Weighted Anderson clusters for the spin-(½, 1) Heisenberg comb

Each cell n ∈ ℤ has spins aₙ and bₙ of lengths ½ and 1 (ħ = 1), and

H = Σₙ [−aₙ·aₙ₊₁ + 1.5 aₙ·bₙ].

Bound the ground-state energy per cell, e, by sharing each coupling among its copies in a finite cluster, equally and then optimally.

Gaps and percentage ranges come from the printed, rounded bounds, and the ranges are rounded outwards (lower ends down, upper ends up).

If the translates of K add up to H, then e is at least K's lowest level. All bounds are verified and rounded outwards. On the consecutive sites a₁, b₁, a₂, equal shares give

K = −a₁·a₂ + (3/2) a₁·b₁.

The sectors of K begin at −1.75 for total spin 0 (1 multiplet), −1.5 for 1 (2) and 0.5 for 2 (1). So e ≥ −1.75.

On the consecutive sites a₁, b₁, a₂, b₂, a₃, b₃ (written a₁…b₃), equal shares give

K = −(1/2) (a₁·a₂ + a₂·a₃) + (1/2) (a₁·b₁ + a₂·b₂ + a₃·b₃).

The sectors of K begin at −1.552 for total spin ½ (13 multiplets), −1.589 for 3/2 (17), −0.952 for 5/2 (12), −0.25 for 7/2 (5) and 0.5 for 9/2 (1). So e ≥ −1.589.

The lowest multiplet has ⟨a₁·b₁⟩ = −0.977, ⟨a₂·b₂⟩ = −0.952 and ⟨a₃·b₃⟩ = −0.977. To first order, moving part of a positive coupling to a copy with a higher mean raises the level. Optimizing and rounding gives

K = −0.5 a₁·a₂ − 0.5 a₂·a₃ + 0.4 a₁·b₁ + 0.7 a₂·b₂ + 0.4 a₃·b₃.

The sectors of K begin at −1.551 for total spin ½, −1.5862 for 3/2, −1.001 for 5/2, −0.374 for 7/2 and 0.5 for 9/2. So e ≥ −1.587.

Matrix-product states of bond dimension χ give e ≤ −1.556 (χ = 2), −1.5743 (χ = 4) and −1.5745 (χ = 8 to 48). For 10 of the 16 clusters tried, picked by their results, the table has the lower bound with equal shares, that level's total spin, and the bound with optimized shares. A gap is the distance to −1.5745 as a fraction of |e| ≈ 1.5745.

cluster | spins | states | equal shares | total spin | gap | optimized | gap | time
a₁b₁a₂ | 3 | 12 | −1.75 | 0 | 11% | −1.75 | 11% | 0.01 s
a₁…b₂ | 4 | 36 | −1.602 | 1 | 1.7% | −1.602 | 1.7% | 0.01 s
b₁…b₃ | 5 | 108 | −1.602 | degenerate | 1.7% | −1.602 | 1.7% | 0.01 s
a₁…b₃ | 6 | 216 | −1.589 | 3/2 | 0.92% | −1.587 | 0.79% | 0.03 s
b₁…b₄ | 7 | 648 | −1.589 | degenerate | 0.92% | −1.587 | 0.79% | 0.09 s
a₁…b₄ | 8 | 1296 | −1.585 | 2 | 0.67% | −1.5813 | 0.43% | 0.2 s
b₁…b₅ | 9 | 3888 | −1.585 | degenerate | 0.67% | −1.5813 | 0.43% | 0.3 s
a₁…b₅ | 10 | 7776 | −1.5824 | 5/2 | 0.50% | −1.5790 | 0.29% | 1 s
b₁…a₆ | 10 | 7776 | −1.613 | degenerate | 2.4% | −1.5813 | 0.43% | 0.7 s
a₁…a₆ | 11 | 15552 | −1.605 | 2 | 1.9% | −1.5790 | 0.29% | 3 s

So −1.5790 ≤ e ≤ −1.5745. The lower bound comes from the row a₁…b₅, whose shares are listed below. Optimized, a₁…b₄ already beats the −1.5824 of ten spins with equal shares. The cluster b₁…a₆, which cuts a₁·a₂, a₁·b₁ on the left and a₆·a₇, a₆·b₆ on the right, leaves an optimized gap of 0.0068, which is 1.5 times the 0.0045 of a₁…b₅, which cuts a₀·a₁ on the left and a₅·a₆ on the right. On a₁…b₄ optimizing gains 0.0037. With the rest kept equal, reweighting aₙ·aₙ₊₁ alone recovers 0.4% of the unrounded gain; aₙ·bₙ alone, 73% (separate gains need not add up).

On a₁…b₅, the rounded shares below, listed from left to right, prove e ≥ −1.5790. At the optimum, some state of the lowest level gives all copies of a term one mean. The means are uncertified.

term | copies' means at equal shares | new shares | common mean at the optimum | trial state
aₙ·aₙ₊₁ | 0.12, 0.13, 0.13, 0.12 | −0.17, −0.33, −0.33, −0.17 | 0.121 | 0.114
aₙ·bₙ | −0.98, −0.96, −0.96, −0.96, −0.98 | 0.13, 0.37, 0.5, 0.37, 0.13 | −0.972 | −0.974

The classical energy is −1, so fluctuations deepen it by 57.4 to 57.9%. Linear spin-wave theory gives −1.4470, above [−1.5790, −1.5745].

With coupling J on aₙ·bₙ, the cluster a₁…b₃ has these rounded best shares. The upper bounds use χ ≤ 16.

J | equal-share bound | shares of aₙ·aₙ₊₁ | aₙ·bₙ | e ≥ | e ≤
0.375 | −0.542 | −0.5, −0.5 | 0.1, 0.175, 0.1 | −0.540 | −0.523
0.75 | −0.876 | −0.5, −0.5 | 0.2, 0.35, 0.2 | −0.874 | −0.857
2.25 | −2.322 | −0.5, −0.5 | 0.5625, 1.125, 0.5625 | −2.3196 | −2.3106
3 | −3.0624 | −0.5, −0.5 | 0.75, 1.5, 0.75 | −3.0603 | −3.0531